The monomer–dimer gas on the triangular lattice with third neighbours

The infinite triangular lattice with third neighbours has a site at each integer (r₁,r₂). Sites that differ by (1,0), (0,1) or (1,−1) share a bond of type 1, and those that differ by (2,0), (0,2) or (2,−2) share a bond of type 2. Dimers cover bonds, no two sharing a site, with activity 3z on type 1 and z on type 2, where z = 1/4. Bound the pressure p = lim (ln Z)/N per site.

Bounds are rounded outwards (lower ones down, upper ones up), and the gaps between them come from the printed numbers.

By Heilmann–Lieb the matching polynomial's roots are real, with squares x ≤ 4×23 = 92, as a path continues along bonds of total weight at most 23. So p is the mean of g(x) = ½ ln(1 + (1/4)x), whose derivatives alternate in sign. By Godsil, ⟨xᵏ⟩ counts closed walks of length 2k on the tree of self-avoiding paths, each outward step weighted by its activity over z.

From any site, the paths of 1, 2, … steps weigh 24, 516, 10614, 212298, and the closed walks of 2, 4, … steps 24, 24² + 6×3×21 + 6×23 = 1092, 24³ + 2×24×516 + 6×3×21² + 6×23² + 10614 = 60318, then 3661764 and 234999564.
With seven rings of 3 bonds per cell, of total weight 83, the mean first departs from that on the tree of all non-reversing paths at k = 3: 60816 − 6×83 = 60318.

For k = 0, 1, …, the moments mₖ = ⟨xᵏ⟩ begin 1, 24, 1092, 60318, 3661764, 234999564, 15640482498, 1067927035122. The means of (92 − x)xᵏ begin 68, 1116, 40146, 1887492, 101882724, 5979477390.

A Gauss, Radau or Lobatto rule replaces the spectrum by a few weighted nodes with the same moments up to order K, fixing none, one or both ends of x's range as nodes. The others are the roots of a polynomial that is orthogonal under the weight which vanishes at those ends. The rule integrates a Hermite interpolant of g, whose remainder has one sign, so rules with a node at 0 give lower bounds and the others upper bounds.
K = 1: Lobatto gives (17/23) g(0) + (6/23) g(92), so p ≥ 0.414.
   Gauss gives g(24), so p ≤ 0.973.
K = 2: Radau gives (43/91) g(0) + (48/91) g(91/2), so p ≥ 0.663.
   Radau gives 0.8996 g(279/17) + (129/1285) g(92) ≈ 0.733 + 0.160, so p ≤ 0.893.
K = 3: Lobatto gives 0.4019 g(0) + 0.5537 g(6691/186) + 0.04436 g(92) ≈ 0 + 0.637 + 0.070, so p ≥ 0.707.
   Gauss, from the roots of 86x² − 5685x + 42528, gives 0.6851 g(8.599) + 0.3149 g(57.51) ≈ 0.3930 + 0.4303, so p ≤ 0.824.
K = 4: Radau, from the roots of 7088x² − 611530x + 10010699, gives 0.3071 g(0) + 0.4855 g(21.96) + 0.2074 g(64.32) ≈ 0 + 0.454 + 0.294, so p ≥ 0.748.
   Radau, from the roots of 123706x² − 6962210x + 41228313, gives 0.6171 g(6.725) + 0.362326 g(49.5549) + 0.02060 g(92) ≈ 0.30432 + 0.47001 + 0.03273, so p ≤ 0.808.

Gaps are relative to the last row's midpoint, p ≈ 0.775.
K | p ≥ | p ≤ | gap/p
5 | 0.757 | 0.790 | 4.3%
6 | 0.767 | 0.786 | 2.5%
7 | 0.7701 | 0.7801 | 1.3%
These rules and 7 exact moments took 0.8 s. The Mayer series begins 3 − 273/16 + 10053/64 − 915441/512 ≈ −1645, with growing terms. At K = 6, knowing only x ≤ 184 gives p ≤ 0.788, and having no ceiling p ≤ 0.790, which multiply the gap by 1.1 and 1.2.

The covered share of the sites is ρ = ⟨zx/(1 + zx)⟩. Its derivatives in x alternate too, and the rules without the top node are Padé approximants. These are the first few.
ρ ≤ 24z/(1 + 24z) ≤ 0.8572
ρ ≥ 48z/(2 + 91z) ≥ 0.4848
ρ ≤ (2064z + 42528z²)/(86 + 5685z + 42528z²) ≤ 0.7621
ρ ≥ (170112z + 6936624z²)/(7088 + 611530z + 10010699z²) ≥ 0.6059
K = 7 gives 0.654 ≤ ρ ≤ 0.691. The Bethe approximation, which ignores rings, gives p ≈ 0.7775, and that is not excluded by the bounds.